The saturation field of the Hubbard model on a chain with four-rings and six sites per cell

Spin-½ electrons move on an infinite one-dimensional lattice with sites A, B, C, D, E and F in each cell. Each cell's bonds, with the far end's cell offset in brackets, are of four types:
  α: A–C, F–D(1)
  β: A–E, B–F, A–E(1), F–B(1)
  γ: A–F
  δ: B–E
Coordination numbers are 4 for A and F, 3 for B and E, and 1 for C and D.

  H = −Σ_bonds t T_ij + Σ_sites (U/2) q_i²,

with T_ij = Σ_σ (c†_iσ c_jσ + h.c.) and q_i = n_i − 1. Here t = 1 and U = 2. There is n = 1 electron per site. A field adds −ω times the total Sᶻ. What is the least ω = ω_c at which the state with all spins up is a ground state?

Bounds are rounded outwards (lower ones down, upper ones up), and Lanczos's values of Δ up. Percentages come from the printed bounds.

A lower bound on ω_c. The polarized state cannot hop, and is an eigenstate of H with energy 0 per site. If one flipped spin changes H by Δ, a dilute gas of them wins for ω < −Δ. Apply S⁻_A + S⁻_B − S⁻_E − S⁻_F, summed over the cells R with phase exp(ikR) at k = 0. Lanczos's recursion from this state has the diagonal elements 0, 2, 187/95, ≈2.0458, ≈1.9679 and squared couplings 13, 190/13, ≈9.8678, ≈8.4657. Numbers marked ≈ are rounded from exact fractions, which the later steps use. Two vectors give Δ = 1 − √(1 + 13) ≤ −2.7416, and further ones −3.8667, −4.2310 and −4.3448.
A larger basis has every configuration, up to translation, that H reaches in a few steps from a flip within one site. With 156 of them, the lowest Δ is about −4.427 at k = 0, −4.397 at π/6, −4.308 at π/3, −4.163 at π/2, −3.966 at 2π/3, −3.727 at 5π/6 and −3.522 at π. At k = 0 the proved bounds are:
steps | configurations | ω_c is at least
1 | 22 | 2.7875
2 | 50 | 3.8855
3 | 84 | 4.2476
4 | 120 | 4.3744
6 | 192 | 4.4505
9 | 300 | 4.4717
12 | 408 | 4.4750
The flip can also fall apart. A hole at k = 0 changes H by at most −2.1642, and a distant down electron at k = 0 by at most −2.1642, so ω_c ≥ 4.3284, which is no better.

An upper bound. Spread the terms of one cell of H − ωSᶻ over equivalent places in a cluster operator h, or in several (I, II, …). The whole is then a positive sum of symmetric copies of these, so if all spins up is lowest in each, it is an exact ground state. The table has the least ω for which this was proved, with each type of term's total shared equally and with the shares optimized. In equal sharing, each of several clusters counts once for every symmetric copy that it has per cell. The equivalent sites are A ~ F, B ~ E and C ~ D. Sites are named by position, so B1 is site B of cell 1.
row | sites | bonds | equal weights | optimized | excess over 4.475 | seconds
(a) | A0 F0; B0 E0; A0 C0; A0 E0 | 1γ; 1δ; 1α; 1β | 7.063 | 5.368 | 20% | 0.1
(b) | A0 C0 F0; A0 B0 E0 | 1α 1γ; 1β 1δ | 7.261 | 5.123 | 14% | 0.2
(c) | A0 C0 E0; A0 C0 F0; A0 B0 E0 | 1α 1β; 1α 1γ; 1β 1δ | 5.647 | 5.123 | 14% | 0.8
(d) | A0 B0 E0 F0; A0 C0 F0 D1 | 2β 1γ 1δ; 2α 1γ | 5.517 | 4.937 | 10% | 0.3
(e) | A0 B0 F0 D1; A0 A1 B1 E1 | 1α 1β 1γ; 2β 1δ | 6.714 | 4.942 | 10% | 0.3
(f) | A0 B0 C0 E0 F0 | 1α 2β 1γ 1δ | 4.966 | 4.917 | 9.9% | 0.3
(g) | A0 B0 C0 E0 F0 D1 | 2α 2β 1γ 1δ | 4.908 | 4.908 | 9.7% | 0.4
(h) | A0 B0 C0 E0 F0 E1 | 1α 3β 1γ 1δ | 5.193 | 4.818 | 7.7% | 0.6
(i) | A0 B0 C0 E0 F0 B1 E1 | 1α 4β 1γ 2δ | 4.806 | 4.759 | 6.3% | 2
(j) | A0 B0 F0 A1 B1 D1 E1 | 1α 4β 1γ 1δ | 5.741 | 4.747 | 6.1% | 3

Row (a), with sites numbered from 1 as listed, has bonds γ 12 in I, δ 12 in II, α 12 in III and β 12 in IV. At ω = 5.37, take
  h on I = −T_12 + 0.892(q_1² + q_2²)/2 − 3.207(Sᶻ_1 + Sᶻ_2)/2.
  h on II = −T_12 + 0.446(q_1² + q_2²)/2 − 3.58(Sᶻ_1 + Sᶻ_2)/2.
  h on III = −2 T_12 − 0.015 q_1² + 2 q_2² − 1.118 Sᶻ_1 − 10.74 Sᶻ_2.
  h on IV = −4 T_12 + 1.123 q_1² + 1.554 q_2² − 6.415 Sᶻ_1 − 7.16 Sᶻ_2.
All spins up has −1.6035, −1.79, −5.929 and −6.7875. With Sᶻ lower by ½, 1, 3/2, … the lowest levels exceed that by about 0.25, 0.0004, 1.85, 3.21 on I; 0.12, 0.0006, 1.91, 3.58 on II; 0.001, 0.002, 7.45, 11.86 on III; 0.71, 0.003, 7.52, 13.58 on IV. So ω_c ≤ 5.37. The table's 5.368 has a separate certificate, not shown, with less rounded coefficients.

Row (b) has bonds α 12, γ 13 in I and β 13, δ 23 in II. At ω = 5.13, take
  h on I = −2 T_12 − T_13 + 0.675 q_1² − 0.243 q_3² + 2 q_2² − 2.895 Sᶻ_1 − 1.823 Sᶻ_3 − 10.26 Sᶻ_2.
  h on II = −4 T_13 − T_23 + 1.568 q_1² − 0.432 q_2² + 2.432 q_3² − 5.542 Sᶻ_1 − 1.514 Sᶻ_2 − 8.746 Sᶻ_3.
All spins up has −7.489 and −7.901. The levels exceed that by about 0.02, 0.004, 1.73, 3.48, 10.62, 14.98 on I; 0.004, 0.007, 0.72, 1.98, 10.09, 15.80 on II. So ω_c ≤ 5.13. The table's 5.123 has a separate certificate.

Row (g) has bonds α 13 56, β 14 25, γ 15, δ 24. At ω = 4.91, take
  h = −2(T_13 + T_56)/2 − 4(T_14 + T_25)/2 − T_15 − T_24 + 2(q_1² + q_5²)/2 + 2(q_2² + q_4²)/2 + 2(q_3² + q_6²)/2 − 9.82(Sᶻ_1 + Sᶻ_5)/2 − 9.82(Sᶻ_2 + Sᶻ_4)/2 − 9.82(Sᶻ_3 + Sᶻ_6)/2.
All spins up has −14.73. The levels exceed that by about 0.29, 0.002, 1.68, 2.81, 5.61, 7.57, 10.52, 12.63, 16.41, 19.64, 24.84, 29.46. So ω_c ≤ 4.91. The table's 4.908 has a separate certificate.

Row (h) has bonds α 13, β 14 16 25, γ 15, δ 24. At ω = 4.82, take
  h = −2 T_13 − 2.567 T_14 − 1.589 T_16 + 0.156 T_25 − T_15 − T_24 + 1.908 q_1² + 0.092 q_5² + 0.036 q_2² + 1.435 q_4² + 0.529 q_6² + 2 q_3² − 8.356 Sᶻ_1 − 1.284 Sᶻ_5 − 1.263 Sᶻ_2 − 5.771 Sᶻ_4 − 2.606 Sᶻ_6 − 9.64 Sᶻ_3.
All spins up has −14.46. The levels exceed that by about 0.15, 0.003, 0.34, 0.62, 1.71, 2.53, 5.03, 6.92, 12.16, 15.56, 23.08, 28.92. So ω_c ≤ 4.82. The table's 4.818 has a separate certificate.

Row (j) is best, and equal weights reach only 4.806. Result: 4.475 ≤ ω_c ≤ 4.747. So no larger complex can lie more than 0.272 per flip below the best of the trial states. The upper bound comes from row (j), by a separate certificate that is not shown.